A lower bound from overlapping impurity models for tetraphenylene in the Hubbard model

The molecule is C₂₄H₁₆, with the SMILES C1=CC=C2C(=C1)C1=CC=CC=C1C1=CC=CC=C1C1=CC=CC=C21. Its 24 carbons, numbered in that order, have one π orbital each, and the 28 bonds are 1–2–3–4–5–6, 7–8–…–24, 1–6, 4–24, 5–7, 7–12, 13–18 and 19–24. The Hamiltonian is H = −t Σ hᵢⱼ + U Σ nᵢ↑nᵢ↓, where hᵢⱼ = Σσ (c†ᵢσ cⱼσ + h.c.) hops along a bond. Here t = 1 and U = 2, so energies are in units of t.

We bound E₀, the lowest energy of this finite lattice model with 24 π electrons, by writing H as small impurity models plus free electrons.

Bounds are rounded outwards (lower ones down, upper ones up). Gaps and their percentages come from the printed numbers.

The Hückel levels are ±2.532, ±2.157 (twice), ±1.802, ±1.347, ±1.314 (twice), ±1.247, ±0.879, ±0.789 (twice) and ±0.445, so 24 free electrons close a shell below a gap of 0.890. The best determinant found gives −21.543 and a matrix-product state of bond dimension 320 gives E₀ ≤ −23.063. The difference, 1.520, serves as the correlation energy.

Let P be the spin-summed density matrix of free electrons at a temperature τ. For τ = 0.5, the best of seven tried for single atoms, the chemical potential is 0.00 and the occupations, each rounded from its full value, are 1.99, 1.97 (×2), 1.95, 1.87 (×3), 1.85, 1.71, 1.66 (×2), 1.42, 0.58, 0.34 (×2), 0.29, 0.15, 0.13 (×3), 0.05, 0.03 (×2) and 0.01. In P, atom i is tied to just one other orbital, its bath fᵢ ∝ Σ Pᵢⱼcⱼ over j ≠ i. Since 2n↑n↓ = (n − 1)² + (n − 1), we take from H, for each atom, the two-orbital piece (nᵢ − 1)² − vΣσ(c†ᵢσfᵢσ + h.c.), with fᵢ normalized. What remains has no interaction, and the lowest energies of all the parts add up to a lower bound, although the fᵢ overlap. A piece's lowest energy is 0.5 − √(0.25 + 4v²). Below, fᵢ is row i of 100P, rounded and without its smallest entries, for the first of the equivalent atoms; v is tuned; and the slack is the piece's mean in the symmetry-averaged trial state less its bound.

atoms | fᵢ ∝ | v | energy ≥ | slack
1, 2, 9, 10, 15, 16, 21, 22 | 58c₆ + 57c₂ − 15c₄ − 6c₇ + 3c₂₃ | 0.49 | −0.6002 | 0.056
3, 6, 8, 11, 14, 17, 20, 23 | 58c₂ + 53c₄ − 17c₆ − 8c₂₃ − 7c₁₉ − 4c₇ + 3c₂₁ | 0.49 | −0.6002 | 0.050
4, 5, 7, 12, 13, 18, 19, 24 | 53c₃ + 47c₅ + 44c₂₄ − 15c₁ − 7c₈ − 6c₂₂ − 5c₁₂ − 4c₁₈ − 4c₂₀ | 0.49 | −0.6002 | 0.078

The 24 pieces add up to at least −14.4048. H's one-body matrix less theirs has eigenvalues e = ±1.421, ±0.986 (twice), ±0.656, ±0.316 (twice), ±0.289, ±0.265, ±0.033 (twice), ±0.020 and ±0.002, and the remainder is Σ e(n − 1) over those orbitals. With 24 electrons Σ e(n − 1) is at least −10.646, so E₀ ≥ −10.646 − 14.4048 = −25.0508. The 24 pieces' slacks add up to 1.472, which is 74% of the 1.9878 between this and the upper bound. The pieces take so much hopping that the gap at the Fermi level shrinks from 0.890 to almost nothing in the remainder.

With P unrounded, τ sets how far the baths reach. A piece can also be a bond with its baths (orthogonalized to it and each other), any one-body terms and tuned shares of U. Each bound is found and verified in about 0.06 s for atoms and 0.4 s for bonds, and gaps are shares of the correlation energy.

τ | neighbours' share of Σ Pᵢⱼ², i ≠ j | E₀ ≥ from 24 atoms | gap | E₀ ≥ from 28 bonds | gap
0.1 | 86% | −26.125 | 201% | −24.001 | 62%
0.2 | 88% | −25.746 | 177% | −23.976 | 60%
0.3 | 90% | −25.354 | 151% | −23.931 | 57%
0.5 | 95% | −24.994 | 127% | −23.837 | 51%
0.7 | 97% | −25.043 | 130% | −23.802 | 49%
1 | 99% | −25.331 | 149% | −23.898 | 55%
2 | 99.9% | −25.943 | 189% | −24.157 | 72%

At τ = 0.7, the 40 connected triples with their baths (up to six orbitals, 14 s) give E₀ ≥ −23.477, a gap of 27%. Without baths, the bounds and gaps are −33.544 (690%) for atoms, −30.661 (500%) for bonds, −26.942 (255%) for triples and −24.871 (119%) for connected sets of four. At best, −23.477 ≤ E₀ ≤ −23.063. At other U, the best of those temperatures give:

U | best determinant | E₀ ≤ | τ | E₀ ≥ from atoms | gap | τ | E₀ ≥ from bonds | gap
1 | −27.543 | −27.910 | 0.3 | −28.662 | 205% | 0.1 | −28.147 | 65%
4 | −12.905 | −15.809 | 1 | −19.468 | 126% | 1 | −17.104 | 45%
8 | −6.849 | −8.872 | 2 | −12.637 | 186% | 2 | −10.080 | 60%